Lowest subband of a rectangular wire with 150 meV barriers

In this cross-section the outer rectangles reach to infinity. The inner column is 3 nm wide, and the inner row is 5 nm high.

 1   2   3
 4  [5]  6
 7   8   9

Brackets mark the well material, with V = 0 and effective mass m = 0.067. Elsewhere V = 150 meV and m = 0.084. Bound the lowest level E of −∇·c∇ + V in the plane, where c = (38.1/m) meV·nm². Where is the coarse lower bound's slack?

Bounds are rounded outwards (lower ones down, upper ones up). Gaps come from the printed bounds.

In meV and nm, c = 568.7 in the well and 453.6 outside. Motion along any one column or row costs at least that line's one-dimensional lowest level ε.

line | well widths | ε ≥
column 1, 4, 7 | no well | 150
column 2, 5, 8 | 5 nm | 61.3
column 3, 6, 9 | no well | 150
row 1, 2, 3 | no well | 150
row 4, 5, 6 | 3 nm | 93.3
row 7, 8, 9 | no well | 150

With ε as the potential along the other axis, and the smaller c throughout, the adiabatic bound is E ≥ 124.8 by columns and 127.3 by rows. Hard walls around a 3×5 nm rectangle give E ≤ 568.7×34π²/225 ≤ 848.2, too high to show binding.

Hersch's method gives each shared border its own number p, and adds p∫ψ² over that border to the energy on one side and −p∫ψ² on the other, which changes nothing in total. Each rectangle then separates into intervals with these Robin coefficients at their ends (c∂ψ/∂n + pψ = 0), and E is at least the lowest rectangle's level. The table gives each interval's two coefficients and its ground state, with rounded constants and coordinates measured within the rectangle, and adds up the exact levels, each rounded down.

rectangle | x ends: ground state | y ends: ground state | level ≥
1 | (open, −58): exp(0.128x) | (−68, open): exp(−0.150y) | 150 − 7.5 − 10.2 = 132.3
2 | (58, 58): cos(0.283x − 0.42) | (−156, open): exp(−0.344y) | 150 + 36.3 − 53.7 = 132.6
3 | (−58, open): exp(−0.128x) | (−68, open): exp(−0.150y) | 150 − 7.5 − 10.2 = 132.3
4 | (open, −138): exp(0.304x) | (68, 68): cos(0.231y − 0.58) | 150 − 42.0 + 24.1 = 132.1
5 | (138, 138): cos(0.379x − 0.57) | (156, 156): cos(0.298y − 0.74) | 81.8 + 50.4 = 132.2
6 | (−138, open): exp(−0.304x) | (68, 68): cos(0.231y − 0.58) | 150 − 42.0 + 24.1 = 132.1
7 | (open, −58): exp(0.128x) | (open, −68): exp(0.150y) | 150 − 7.5 − 10.2 = 132.3
8 | (58, 58): cos(0.283x − 0.42) | (open, −156): exp(0.344y) | 150 + 36.3 − 53.7 = 132.6
9 | (−58, open): exp(−0.128x) | (open, −68): exp(0.150y) | 150 − 7.5 − 10.2 = 132.3

Hence E ≥ 132.1, set by rectangles 4 and 6. Subdividing tightens this. Each row below uses the optimal p on its grid for the lower bound, and Rayleigh–Ritz with piecewise biquadratic functions for the upper one. Those end in exponential tails.

parts per inner side | per open side | numbers p | lower | upper | gap/upper | time
1 | 1 | 12 | 132.3 | 136.7 | 3.2% | 5 ms
2 | 2 | 60 | 133.4 | 134.6 | 0.89% | 8 ms
4 | 4 | 264 | 133.75 | 133.91 | 0.12% | 20 ms
8 | 8 | 1104 | 133.821 | 133.852 | 0.023% | 70 ms
16 | 17 | 4900 | 133.8414 | 133.8486 | 0.0054% | 0.4 s

Against 133.8486, the adiabatic 127.3 is 4.9% too low, Hersch's 132.1 is 1.3% too low, and the hard-wall value is 6.34 times as high.

With undivided rectangles, the best p makes all 9 levels equal, and their Lagrange multipliers act as probabilities. On the best trial state the 9 inequalities have a total slack of 133.8486 − 132.3 ≈ 1.5. The shares, uncertified, are:

rectangle | multiplier | trial probability | slack
5 | 32.0% | 32.0% | 0.4%
4, 6 (each) | 13.8% | 15.1% | 9.5%
2, 8 (each) | 6.0% | 7.0% | 8.2%
1, 3, 7, 9 (each) | 7.1% | 6.0% | 16.1%
sum as rounded | 100.0% | 100.2% | 100.2%